Handy–Bessis bounds for the potential 1/r⁴ + 5/r³ + 2/r − 0.5r + 6r³ + r⁴ (three dimensions, ℓ = 0)

A particle in three dimensions has H = ½p² + V(r), with V = 1/r⁴ + 5/r³ + 2/r − 0.5r + 6r³ + r⁴ and ħ = m = 1. Its angular momentum is ℓ = 0. Bound the lowest level of this sector, E₀.

Bounds, including derived ones, are rounded outwards (lower ones down, upper ones up). Widths come from the printed numbers.

The reduced radial function u obeys −0.5u″ + Uu = Eu, with U = V, and vanishes at the origin faster than any power. The lowest state has no node, so μₜ = ∫rᵗu dr are the moments of a positive measure. For a test function h, (H − E)h = R with
  R = −0.5h″ + (r⁴ + 6r³ − 0.5r + 2r⁻¹ + 5r⁻³ + r⁻⁴ − E)h.
At E = E₀, ∫Ru dr = 0. Taking h = rᵗ for any integer t gives
  μₜ₊₄ + 6μₜ₊₃ − 0.5μₜ₊₁ − Eμₜ + 2μₜ₋₁ − 0.5t(t − 1)μₜ₋₂ + 5μₜ₋₃ + μₜ₋₄ = 0
With μ₀ = 1, in terms of E, μ₁, μ₋₁, μ₂, μ₋₂, μ₃, μ₋₃ and μ₄,
  μ₋₄ = E + 0.5μ₁ − 2μ₋₁ − 6μ₃ − 5μ₋₃ − μ₄
  μ₋₅ = 0.5 − 5E − 2.5μ₁ + 10μ₋₁ + Eμ₋₁ − 6μ₂ − 2μ₋₂ + 29μ₃ + 26μ₋₃ + 5μ₄
  μ₅ = −2 + Eμ₁ + 0.5μ₂ − 5μ₋₂ − μ₋₃ − 6μ₄
  μ₋₆ = −2.5 + 28E + 8μ₁ − 55.5μ₋₁ − 5Eμ₋₁ + 29μ₂ + 10μ₋₂ + Eμ₋₂ − 163μ₃ − 147μ₋₃ − 28μ₄

Their Hankel matrix must be positive, also when weighted by r. Where that fails, some h has R > 0, which the integral above forbids at E₀. At E = 18,
  h = 10r² − 52r + 99.96 − 89.9r⁻¹ + 42r⁻² − 10r⁻³ + r⁻⁴
  h″ = 20 − 179.8r⁻³ + 252r⁻⁴ − 120r⁻⁵ + 20r⁻⁶
  R = 10r⁶ + 8r⁵ − 212.04r⁴ + 504.86r³ − 651.4r² + 1148.02r − 1927.33 + 1853.12r⁻¹ − 1180.8r⁻² + 801.2r⁻³ − 513.54r⁻⁴ + 182.1r⁻⁵ − 18r⁻⁶ − 5r⁻⁷ + r⁻⁸
R is positive for r > 0, with minimum 0.079 at r ≈ 1.05. As h > 0 too, the local energy E + R/h exceeds E, and E₀ > 18 (Barta).
At E = 27,
  h = 20r³ − 160r² + 513r − 832.4 + 737r⁻¹ − 371r⁻² + 106r⁻³ − 16r⁻⁴ + r⁻⁵
  h″ = 120r − 320 + 1474r⁻³ − 2226r⁻⁴ + 1272r⁻⁵ − 320r⁻⁶ + 30r⁻⁷
  R = 20r⁷ − 40r⁶ − 447r⁵ + 2235.6r⁴ − 4717.4r³ + 8154.5r² − 15934.8r + 24012.3 − 22253.3r⁻¹ + 13849r⁻² − 7982r⁻³ + 4609.1r⁻⁴ − 1813r⁻⁵ + 321r⁻⁶ + 11r⁻⁷ − 11r⁻⁸ + r⁻⁹
R is positive for r > 0, with minimum 0.28 at r ≈ 0.738. Here h changes sign at r ≈ 0.606 and 1.61. Kept only where h < 0, so that hR < 0, the test function is a trial state of energy below E, so E₀ < 27.
The table has the best bounds found as more moments are used, each with an exactly checked h. Diagonalization guides the search for E. The interval's width is relative to the first excitation energy in this sector, E₁ − E₀ ≈ 12.3.

moments | matrix size | E₀ | width | seconds
r⁻⁵ to r³ | 5 | ≥ 13.4 | — | 0.02
r⁻⁶ to r⁴ | 6 | ≥ 15.2 | — | 0.03
r⁻⁷ to r⁵ | 7 | ≥ 15.5 | — | 0.04
r⁻⁸ to r⁶ | 8 | [18.5, 93.0] | 6.1 | 0.09
r⁻⁹ to r⁷ | 9 | [19.1, 25.3] | 0.50 | 0.07
r⁻¹¹ to r⁹ | 11 | [20.29, 21.3] | 0.082 | 0.09
r⁻¹³ to r¹¹ | 13 | [20.44, 20.647] | 0.017 | 0.2
r⁻¹⁵ to r¹³ | 15 | [20.591, 20.629] | 0.0031 | 0.2
r⁻¹⁷ to r¹⁵ | 17 | [20.6003, 20.6061] | 4.7×10⁻⁴ | 0.3
r⁻²¹ to r¹⁹ | 21 | [20.603201, 20.60336] | 1.3×10⁻⁵ | 0.7

With moments from r⁻¹¹ to r⁹: without the matrix weighted by r, only E₀ ≥ 14.4 is found.

E₀ is concave in the coefficient of r³ in V, with slope ⟨r³⟩. The same method gives E₀ ≥ 19.93541 at 5.5 and E₀ ≥ 21.24892 at 6.5. The chords to E₀ ≤ 20.60336 at 6 put ⟨r³⟩ in [1.291, 1.336], and diagonalization gives 1.313.

Let E* be the lowest level for ℓ = 1. With test functions h,
  R = −0.5h″ + (r⁴ + 6r³ − 0.5r + 2r⁻¹ + r⁻² + 5r⁻³ + r⁻⁴ − E)h
  μₜ₊₄ + 6μₜ₊₃ − 0.5μₜ₊₁ − Eμₜ + 2μₜ₋₁ − 0.5(t + 1)(t − 2)μₜ₋₂ + 5μₜ₋₃ + μₜ₋₄ = 0
  μ₋₄ = E + 0.5μ₁ − 2μ₋₁ − μ₋₂ − 6μ₃ − 5μ₋₃ − μ₄
  μ₋₅ = 0.5 − 5E − 2.5μ₁ + 10μ₋₁ + Eμ₋₁ − 6μ₂ + 3μ₋₂ + 29μ₃ + 25μ₋₃ + 5μ₄
  μ₅ = −2 + Eμ₁ − μ₋₁ + 0.5μ₂ − 5μ₋₂ − μ₋₃ − 6μ₄
At E = 19,
  h = 10r² − 52r + 99.94 − 89.9r⁻¹ + 42r⁻² − 10r⁻³ + r⁻⁴
  h″ = 20 − 179.8r⁻³ + 252r⁻⁴ − 120r⁻⁵ + 20r⁻⁶
  R = 10r⁶ + 8r⁵ − 212.06r⁴ + 504.74r³ − 661.4r² + 1200.03r − 2016.91 + 1890.98r⁻¹ − 1122.86r⁻² + 721.2r⁻³ − 472.56r⁻⁴ + 172.1r⁻⁵ − 17r⁻⁶ − 5r⁻⁷ + r⁻⁸
R is positive for r > 0, with minimum 0.040 at r ≈ 1.06. Also h > 0, so E* > 19.
Moments from r⁻²¹ to r¹⁹ put E* in [21.592970, 21.59314], and E* − E₀ in [0.989610, 0.989939].